Testing whether energies add for a cosh-type well in two-dimensional hyperbolic space

(a) A particle in two-dimensional hyperbolic space of curvature −1 has H = −∇² + V with V = 4 cosh⁴r − 4 sech⁶r (ħ²/2m = 1), where r is the distance from a fixed point. E₀ is its lowest energy. The ground state has no node, so work among radial states. Here ∇²ψ = ψ″ + ψ′ coth r, with weight sinh r. Put y = sech²r ∈ (0, 1], so that y′ = −2y tanh r, tanh²r = 1 − y and V = 4/y² − 4y³. Let e₁ and e₂ be the corresponding energies with V replaced by V₁ = 4/y² and by V₂ = −4y³. Prove or refute the claim E₀ ≥ e₁ + e₂.
(b) As in (a), with V = 4 cosh⁴r − 12 sech⁶r (which becomes 4/y² − 12y³) and V₂ = −12y³.

Bounds are rounded outwards (lower ones down, upper ones up). Percentages and bounds on e₁ + e₂ come from the rounded numbers as printed.

(a) Adding the two Hamiltonians counts the kinetic energy twice, so the claim is not automatic. For real W(r), integrating ‖ψ′ + Wψ‖² by parts gives H = A†A + U, with A = d/dr + W and U = V + div W − W², where div W = W′ + W coth r. As A†A ≥ 0, H ≥ inf U, and a number lies under U if the difference can be written with no negative term.

For V₁. With W = (a/y + b) tanh r, U = (4 − a²)/y² + (a² − 2ab + 3a)/y + 2ab − b² − a + b + (b² + b)y, and inf U is largest near a = 2.00 and b = 1.75. For W = (2/y + 5/3) tanh r,
  div W = 6/y − 1/3 + 5y/3 and W² = 4/y² + 8/(3y) − 35/9 − 25y/9
  U = 10/(3y) + 32/9 + 40y/9
  y(U − 45/4) = 10/3 − 277y/36 + 40y²/9 = (40/9)(y − 277/320)² + 71/23040 ≥ 0
so e₁ ≥ 45/4 = 11.25.

For V₂. With W = ay tanh r, U = −ay + (3a − a²)y² + (a² − 4)y³, and inf U is largest near a = 1.80. For W = 2y tanh r,
  div W = 6y² − 2y and W² = 4y² − 4y³
  U = 2y² − 2y
  U + 1/2 = 1/2 − 2y + 2y² = 2(y − 1/2)² ≥ 0
so e₂ ≥ −1/2 = −0.5.

For V. The state ψ = (sech r)^a has ⟨yⁿ⁺¹⟩/⟨yⁿ⟩ = (2a + 2n − 1)/(2a + 2n + 1), and kinetic energy 2a²/(2a + 1). So ⟨H⟩ = 2a²/(2a + 1) + 4(2a − 1)/(2a − 5) − 4(2a − 1)/(2a + 5), which has a minimum near a = 5.64, and a = 6 gives E₀ ≤ 72/13 + 44/7 − 44/17 = 14288/1547 < 9.24.

So E₀ ≤ 9.24 < 10.75 ≤ e₁ + e₂, and the claim is false. Numerically (uncertified) e₁ ≈ 11.444, e₂ ≈ 0.059 and E₀ ≈ 9.052, so the sum is off by 27% of the zero-point energy.

(b) For V₁. With W = a tanh r, U = 4/y² + a − a² + (a² + a)y, and inf U is largest near a = 3.76. For W = 4 tanh r,
  div W = 4 + 4y and W² = 16 − 16y
  U = 4/y² − 12 + 20y
  y²(U − 10) = 4 − 22y² + 20y³ = 20y(y − 3/4)² + 8(y − 45/64)² + 23/512 ≥ 0
so e₁ ≥ 10.

For V₂. With W = ay tanh r, U = −ay + (3a − a²)y² + (a² − 12)y³, and inf U is largest near a = 4.41. For W = 5y tanh r,
  div W = 15y² − 5y and W² = 25y² − 25y³
  U = −5y − 10y² + 13y³
  U + 4 = 4 − 5y − 10y² + 13y³ = (y − 2/3)²(95/24 + 13y) + (27/8)(y − 22/27)² ≥ 0
so e₂ ≥ −4.

For V. The state ψ = (sech r)^a has ⟨yⁿ⁺¹⟩/⟨yⁿ⟩ = (2a + 2n − 1)/(2a + 2n + 1), and kinetic energy 2a²/(2a + 1). So ⟨H⟩ = 2a²/(2a + 1) + 4(2a − 1)/(2a − 5) − 12(2a − 1)/(2a + 5), which has a minimum near a = 6.36, and a = 6 gives E₀ ≤ 72/13 + 44/7 − 132/17 = 6280/1547 < 4.06.

So E₀ ≤ 4.06 < 6.00 ≤ e₁ + e₂, and the claim is false. Numerically (uncertified) e₁ ≈ 11.444, e₂ ≈ −2.993 and E₀ ≈ 3.989, so the sum is off by 37% of the zero-point energy (12.0).